A parabolic quantum dot with Dresselhaus coupling in a magnetic field

An electron in the continuum plane has H = ½π² + 18r² + 1.25(σ_xπ_x − σ_yπ_y) − 0.1σ_z, with π = p + 1.75(−y, x) for a field B = 3.5, Pauli matrices σ and ħ = m = e = 1. Enclose E, the lowest level with J = L_z − σ_z/2 = −1/2.

Bounds, including intermediate ones, are rounded outwards (lower ones down, upper ones up). Relative gaps and percentages come from the printed numbers.

The Fock–Darwin frequencies are Ω = √(36 + 3.0625) = 6.25 and Ω ± B/2 = 8 and 4.5. With n₊ and n₋ circular quanta, L_z = n₊ − n₋ and the energy is 6.25 + 8n₊ + 4.5n₋ − 0.1σ_z. The coupling raises n₊ while turning ↓ to ↑, with the squared element (1.25·8)²(n₊ + 1)/6.25 = 16(n₊ + 1), and raises n₋ while turning ↑ to ↓, with 5.0625(n₋ + 1). The sector is a chain with energies aᵢ and bonds bᵢ from i to i + 1:
i | n₊, n₋, spin | aᵢ | bᵢ²
0 | 0, 0, ↑ | 6.15 | 5.0625
1 | 0, 1, ↓ | 10.85 | 16
2 | 1, 1, ↑ | 18.65 | 81/8
3 | 1, 2, ↓ | 23.35 | 32
4 | 2, 2, ↑ | 31.15 | 15.1875
5 | 2, 3, ↓ | 35.85 | 48
6 | 3, 3, ↑ | 43.65 | 20.25
7 | 3, 4, ↓ | 48.35 | 64

Read as a gauge field, the coupling costs 1.5625, and the diamagnetic inequality gives H ≥ 6 − 1.5625 − 0.1 = 4.3375. Completing a square on each mode instead leaves 6.25 + 0.1 − 2 for ↓ and 6.25 − 0.1 − 1.125 for ↑, so H ≥ 4.35.

Cutting the chain gives upper bounds. For lower bounds, Cauchy–Schwarz trades each bond b of the tail for shifts −w and −b²/w of its two sites. If the tail then stays above ε, there are at most as many levels below ε as negative pivots dᵢ = aᵢ − ε − bᵢ²/dᵢ₊₁.

Keep 3 sites, with w alternating between 0.6 and 1.3 from b₂ on. Site 3 becomes 23.35 − 1.3 − (81/8)/0.6 ≥ 5.175, and site 4 becomes 31.15 − 0.6 − 32/1.3 ≥ 5.934. Every two sites these rise by 4.1 and 0.19. At ε = 5.043:
  d₂ = 13.607 − 0.6 ≈ 13.007
  d₁ = 5.807 − 16/13.007 ≈ 4.5769
  d₀ = 1.107 − 5.0625/4.5769 ≈ 0.00090
With no negative pivots, E ≥ 5.043. The plain cut at ε = 5.055 has
  d₂ = 13.595
  d₁ = 5.795 − 16/13.595 ≈ 4.6181
  d₀ = 1.095 − 5.0625/4.6181 ≈ −0.0012
With one negative pivot, E ≤ 5.055.

Keep 6 sites, with w alternating between 1.3 and 0.49 from b₅ on. Site 6 becomes 43.65 − 0.49 − 48/1.3 ≥ 6.23692307, and site 7 becomes 48.35 − 1.3 − 20.25/0.49 ≥ 5.72346938. Every two sites these rise by 0.19 and 2.2. At ε = 5.04382687:
  d₅ = 30.80617313 − 1.3 ≈ 29.506
  d₄ = 26.10617313 − 15.1875/29.506 ≈ 25.59145
  d₃ = 18.30617313 − 32/25.59145 ≈ 17.0557555
  d₂ = 13.60617313 − (81/8)/17.0557555 ≈ 13.01253188
  d₁ = 5.80617313 − 16/13.01253188 ≈ 4.576589207
  d₀ = 1.10617313 − 5.0625/4.576589207 ≈ 0.0000000017
With no negative pivots, E ≥ 5.04382687. The plain cut at ε = 5.04382754 has
  d₅ = 30.80617246
  d₄ = 26.10617246 − 15.1875/30.8061725 ≈ 25.61317061
  d₃ = 18.30617246 − 32/25.61317061 ≈ 17.056815226
  d₂ = 13.60617246 − (81/8)/17.056815226 ≈ 13.0125680933
  d₁ = 5.80617246 − 16/13.0125680933 ≈ 4.5765919587
  d₀ = 1.10617246 − 5.0625/4.5765919587 ≈ −0.0000000032
With one negative pivot, E ≤ 5.04382754.

In exact arithmetic, with gaps relative to the oscillator energy 6.25:
sites | first w | lower | upper | relative gap | seconds
1 | 1.2 | 4.9 | 6.2 | 0.21 | 0.03
2 | 1.3 | 5.02 | 5.25 | 0.037 | 0.07
3 | 0.6 | 5.043 | 5.055 | 0.0019 | 0.04
4 | 1.3 | 5.04379 | 5.04456 | 1.2e-4 | 0.04
5 | 0.52 | 5.043826 | 5.043843 | 2.7e-6 | 0.04
6 | 1.3 | 5.04382687 | 5.04382754 | 1.1e-7 | 0.04
8 | 1.3 | 5.04382689324 | 5.04382689350 | 4.2e-11 | 0.04

The eigenstate's weights on sites 0 to 5 are about 0.7903, 0.1910, 0.0180, 6.3e-4, 3.1e-5 and 5.3e-7 (uncertified). They give ⟨σ_z⟩ ≈ 0.617. Second-order perturbation theory from site 0 gives 6.15 − 5.0625/4.7 ≈ 5.0729, which is above the best upper bound by 0.47% of 6.25.

The lowest level at six values of J:
J | without the coupling | lower | upper
3/2 | 14.35 | 11.29598 | 11.29599
1/2 | 6.35 | 4.60171 | 4.60172
−1/2 | 6.15 | 5.04382 | 5.04383
−3/2 | 10.65 | 8.77297 | 8.77298
−5/2 | 15.15 | 12.64270 | 12.64271
−7/2 | 19.65 | 16.59560 | 16.59561
Of these, J = 1/2 is the lowest. Any other J has n₊ ≥ 2 or n₋ ≥ 4, so its quanta carry at least 16. Completing squares with a share 0.35 of that energy absorbs the coupling, and leaves at least 6.25 + 0.65·16 + min(0.1 − 2/0.35, −0.1 − 1.125/0.35) ≥ 11.035, so J = 1/2 is the ground state.